Density-matrix conditions for a seven-site cluster with 12 bonds in the attractive Hubbard model

The seven sites have one orbital each, and the 12 bonds are 1–2–3–4–5–6, 1–4, 1–5, 3–5, 3–7, 4–6, 4–7 and 5–7. The Hamiltonian is H = −Σ tᵢⱼhᵢⱼ + U Σ nᵢ↑nᵢ↓, where hᵢⱼ = Σσ (c†ᵢσ cⱼσ + h.c.) hops along a bond. The hopping tᵢⱼ is 0.3 on 4–6 and 5–6, and 1 on the other bonds, with U = −4.

We bound E₀, the lowest energy of this finite lattice model with four electrons and any spin, by minimizing ⟨H⟩ under conditions that every two-electron density matrix obeys. The dual solutions are verified in interval arithmetic.

Bounds are rounded outwards (lower ones down, upper ones up). Gaps, gains and their percentages come from the printed numbers.

The one-electron levels are −3.522, −0.739, −0.255, 0.102, 1, 1.203 and 2.211, so four free electrons close a shell below a gap of 0.484. The best determinant found gives E₀ ≤ −12.2427 and a Lanczos vector of spin 0 over 441 determinants gives E₀ ≤ −12.8148, a correlation energy of 0.5721.

Averaged over spin rotations and the symmetry (4↔5), the one- and two-electron density matrices have 437 distinct entries, which fix ⟨H⟩ and are tied by ⟨Σnᵢ⟩ = 4 and ⟨c†c(Σnᵢ − 4)⟩ = 0. Condition D asks for ⟨A†A⟩ ≥ 0 for every combination A of products cc, which gives blocks of 28 singlet and 21 triplet pairs. Alone, it lets all 6 electron pairs take the ground state of two electrons with the one-body terms divided by 3. That energy is at least −4.5211 for a singlet and −1.4202 for a triplet, so E₀ ≥ 6×(−4.5211) = −27.1266. This puts 2.40 electrons in one orbital.

Q does the same for c†c†, and G for c†c less a constant, with 49 charge and 49 spin operators. T1 and T2 ask for ⟨A†A + AA†⟩ ≥ 0 with A made of ccc or of c†cc, in which three-electron terms cancel; T2 has 343 spin-½ and 147 spin-3/2 operators. Symmetry splits the blocks further.

conditions | largest block | seconds | E₀ ≥ | gap/correlation energy
DQ | 22 | 0.1 | −26.270 | 2352%
DG | 37 | 0.3 | −12.919 | 18%
DQG | 37 | 0.4 | −12.8978 | 15%
DQG + T1 | 76 | 1.0 | −12.8861 | 12%
DQG + T2 terms within a bond | 51 | 0.5 | −12.8958 | 14%
DQG + T2 terms on any two sites | 99 | 0.9 | −12.8580 | 7.6%
DQG + T1 + T2 | 234 | 8.9 | −12.8213 | 1.1%

The optima found violate the missing conditions by these lowest eigenvalues, for A with a unit vector of coefficients over distinct products of spin orbitals.

optimum | Q (singlet, triplet) | G (charge, spin) | T1 (spin ½, 3/2) | T2 (spin ½, 3/2)
D | −0.49, −0.49 | −1.1, −2.4 | −0.74, −0.74 | −2.4, −2.4
DQ | imposed | −0.76, −1.4 | −0.27, −0.26 | −1.4, −1.5
DG | −0.028, ≥ 0 | imposed | −0.037, ≥ 0 | −0.053, −0.016
DQG | imposed | imposed | −0.014, ≥ 0 | −0.027, −0.014
DQG + T1 | imposed | imposed | imposed | −0.017, −0.011

A most violated T2 operator at the DQG optimum has 1%, 49% and 50% of its weight on one, two and three sites. Of the 0.0765 that T1 and T2 gain together, T1 alone brings 15% and T2 within bonds 3%. Taking one block out of DQG lowers its unrounded bound by 12.904 for G's spin block, 0.025 for D's singlets, 0.022 for G's charge block, 0.021 for Q's singlets and 0.005 for D's triplets, and by under 0.001 for Q's triplets. Some of the uncertified optimal moments compare with the symmetry-averaged trial state's as follows.

moment | DQ | DQG | all five | trial state
⟨n₁⟩ | 0.453 | 0.690 | 0.688 | 0.679
⟨n₂⟩ | 0.438 | 1.160 | 1.204 | 1.222
⟨n₃⟩ | 0.617 | 0.468 | 0.449 | 0.443
⟨n₄⟩ | 0.689 | 0.533 | 0.530 | 0.531
⟨n₆⟩ | 0.535 | 0.012 | 0.012 | 0.011
⟨n₁↑n₁↓⟩ | 0.631 | 0.266 | 0.261 | 0.256
⟨n₂↑n₂↓⟩ | 0.635 | 0.513 | 0.533 | 0.542
⟨n₃↑n₃↓⟩ | 0.835 | 0.130 | 0.112 | 0.109
⟨n₄↑n₄↓⟩ | 0.927 | 0.144 | 0.136 | 0.135
⟨n₆↑n₆↓⟩ | 0.799 | 0.002 | 0.001 | 0.001
⟨h₁₂⟩ | 0.203 | 0.999 | 1.045 | 1.053
⟨h₁₄⟩ | 0.348 | 0.456 | 0.432 | 0.426
⟨h₂₃⟩ | 0.222 | 0.443 | 0.425 | 0.423
⟨h₃₄⟩ | 0.493 | 0.738 | 0.753 | 0.754
⟨h₃₇⟩ | 0.433 | 0.756 | 0.760 | 0.756
⟨S₁·S₂⟩ | −0.013 | −0.061 | −0.067 | −0.068
⟨S₁·S₄⟩ | −0.026 | −0.017 | −0.018 | −0.018
⟨S₂·S₃⟩ | −0.014 | −0.018 | −0.019 | −0.020
⟨S₃·S₄⟩ | −0.042 | −0.042 | −0.045 | −0.045
natural occupation 1 | 1.454 | 1.879 | 1.889 | 1.889
natural occupation 2 | 0.546 | 1.489 | 1.536 | 1.551
natural occupation 3 | 0.514 | 0.422 | 0.396 | 0.385
natural occupation 4 | 0.467 | 0.086 | 0.072 | 0.070

As U varies, the first three rungs give these lower bounds.

U | best determinant | trial spin | E₀ ≤ | DQ | DG | DQG | last gap/correlation energy
−4 | −12.2427 | 0 | −12.8148 | −26.270 | −12.919 | −12.8978 | 15%
1 | −7.8111 | 0 | −7.8985 | −7.982 | −7.9070 | −7.9045 | 6.9%
2 | −7.301 | 0 | −7.458 | −7.701 | −7.500 | −7.497 | 25%
4 | −6.687 | 1 | −7.011 | −7.511 | −7.149 | −7.138 | 39%
8 | −5.653 | 1 | −6.565 | −7.391 | −6.823 | −6.791 | 25%
16 | −4.611 | 1 | −6.165 | −7.308 | −6.556 | −6.506 | 22%